An acceptor in a spherical valence band

The Luttinger parameters are γ₁ = 1 and γ₂ = γ₃ = 0.4. With spin-3/2 matrices J, in effective atomic units, H = p² − 0.4(p·J)² − 1/r. Enclose E, the lowest level with total angular momentum F = 3/2 and odd parity, in the 3D continuum.

Bounds are rounded outwards (lower ones down, upper ones up), and each ε up to which W ≥ 0 is proved is rounded down. Gaps and percentages come from the printed numbers.

The bands' inverse masses are 0.2 and 1.8. The kinetic energy is ½p·Gp for a 12×12 matrix G, whose symmetric choice has eigenvalues −0.6 (×4), 1.4 (×6) and 3 (×2). The momenta commute, so 0.8iε_abc J_c can be added to G_ab for free, which makes them 0.2 (×10) and 5 (×2).

The kinetic energy is at least 0.1p², and the sector's lowest Coulomb level has n = 2, so E ≥ −1/(2·0.2·2²) ≥ −0.6250. From above, the trial function r e^(−λr) with nℓ = 2p has ⟨H⟩ = 0.18λ² − 0.5λ, and λ = 1.4 gives E ≤ −0.3472.

To prove E ≥ ε, show that H − ε has no negative eigenvalue. For a share t of the kinetic energy, write H − ε = [t(p² + λ²)/2 − 1/r] + W. The bracket is diagonal in the Sturmians, which are Coulomb functions with the common exponent λ and ⟨1/r⟩ = 1. Its entries are tλn − 1, with n = radial nodes + ℓ + 1, so only the first few are negative. W is a sum of squares ‖Xψ‖². Projecting each Xψ on a few Sturmians can only lower it, and leaves a finite matrix (Bazley–Fox).

Take t = 0.19, λ = 2.5 and ε = −0.5938, so that W = ½p·(G − 0.19)p + 0.00005. Drop the last term, which is positive. Let c₁ to c₈ be ψ's coefficients on (nℓ) = 2p, 3p, 4p, 4f, 5p, 5f, 6p, 6f. The bracket is nonnegative on all others, and on these it gives
  −0.05c₁² + 0.425c₂² + 0.9c₃² + 0.9c₄² + 1.375c₅² + 1.375c₆² + 1.85c₇² + 1.85c₈².
Projected on n ≤ 5, the term in p·(G − t)p adds
  0.4176(c₁ + 0.4555c₂ − 0.1127c₃ + 3.966c₄ − 0.1992c₅ + 1.753c₆ − 0.1054c₇ + 0.7437c₈)²
  + 0.4839(c₂ + 0.4469c₃ − 0.2753c₄ − 0.4374c₅ + 3.849c₆ − 0.2315c₇ + (8√210/71)c₈)²
  + 0.4504(c₃ − 0.6161c₄ + (2√2/129)c₅ − 0.02026c₆ − 0.5179c₇ + 3.654c₈)²
  + 0.4707(c₄ + 0.3342c₆ − 0.009106c₈)²
  + 0.02306(c₅ − 0.9242c₆ + (2√7/7)c₇ − 1.961c₈)²
  + 0.5036(c₆ + (√2/3)c₈)²
  + 0.006250(c₇)²
  + 0.3893(c₈)².
The sum has the diagonal 0.368, 0.996, 1.45, 8.15, 1.51, 10.4, 2.02, 9.97. Eliminating c₈ down to c₁ gives the pivots 9.97, 1.90, 8.93, 1.41, 7.41, 1.03, 0.527, 0.020. With no negative pivots, E ≥ −0.5938.

Now every square is projected on n ≤ N + 1. The upper bound is Rayleigh–Ritz's on n ≤ N, with its own λ, and both are checked in interval arithmetic.
N | functions | λ | t | lower | upper | gap/binding | seconds, given λ
2 | 1 | 2.4 | 0.199 | −0.575 | −0.34 | 0.41 | 0.1
3 | 2 | 2.4 | 0.198 | −0.575 | −0.34 | 0.41 | 0.1
4 | 4 | 2.4 | 0.198 | −0.57169 | −0.5640 | 0.013 | 0.1
6 | 8 | 2.4 | 0.198 | −0.57131 | −0.5700 | 0.0023 | 0.1
8 | 12 | 2.4 | 0.198 | −0.571220 | −0.57100 | 3.9e-4 | 0.1
11 | 18 | 2.4 | 0.198 | −0.571185 | −0.571128 | 1.0e-4 | 0.09
15 | 26 | 2.4 | 0.198 | −0.5711740 | −0.5711640 | 1.8e-5 | 0.1
21 | 38 | 2.4 | 0.198 | −0.57117095 | −0.57116964 | 2.3e-6 | 0.1
29 | 54 | 2.4 | 0.198 | −0.57117026 | −0.57117001 | 4.4e-7 | 0.2
The binding energy obeys 0.57117001 ≤ −E ≤ 0.57117026, and relative gaps use its lower end. The earlier lower bounds fall short of the best upper one by 9.4% (heaviest mass) and 4.0% (the worked projection).

At N = 15 and λ = 2.4, a small t leaves more Sturmians with tλn < 1, and a large t makes W ≥ 0 fail sooner:
t | 1/(tλ) | W ≥ 0 is proved up to ε = | lower
0.02 | 20.8 | −0.0576 | none found
0.05 | 8.33 | −0.1440 | −0.571249
0.1 | 4.17 | −0.2880 | −0.571211
0.19 | 2.19 | −0.5472 | −0.5711762
0.198 | 2.10 | −0.5703 | −0.5711740

The best Ritz function's moments (uncertified), with the first trial's in brackets, are ⟨1/r⟩ ≈ 1.14 (0.700), ⟨r⟩ ≈ 1.12 (1.79) and ⟨p²⟩ ≈ 5.65 (1.96). The weights of ℓ = 1 and 3 are 0.9282 and 0.0718.

Other levels, bounded the same way:
sector | level | lower | upper | level − E ≥ | ≤
F = 3/2, even | 1 | −1.29016 | −1.29009 | −0.71899 | −0.71891
F = 5/2, odd | 1 | −0.32865 | −0.32864 | 0.24252 | 0.24254
F = 5/2, even | 1 | −0.24963 | −0.24961 | 0.32154 | 0.32157

Varying a factor on γ₂ and γ₃:
factor | binding at least | at most
0.3 | 0.15831 | 0.15833
0.6 | 0.22544 | 0.22546
0.9 | 0.41038 | 0.41042
1 | 0.57117 | 0.57118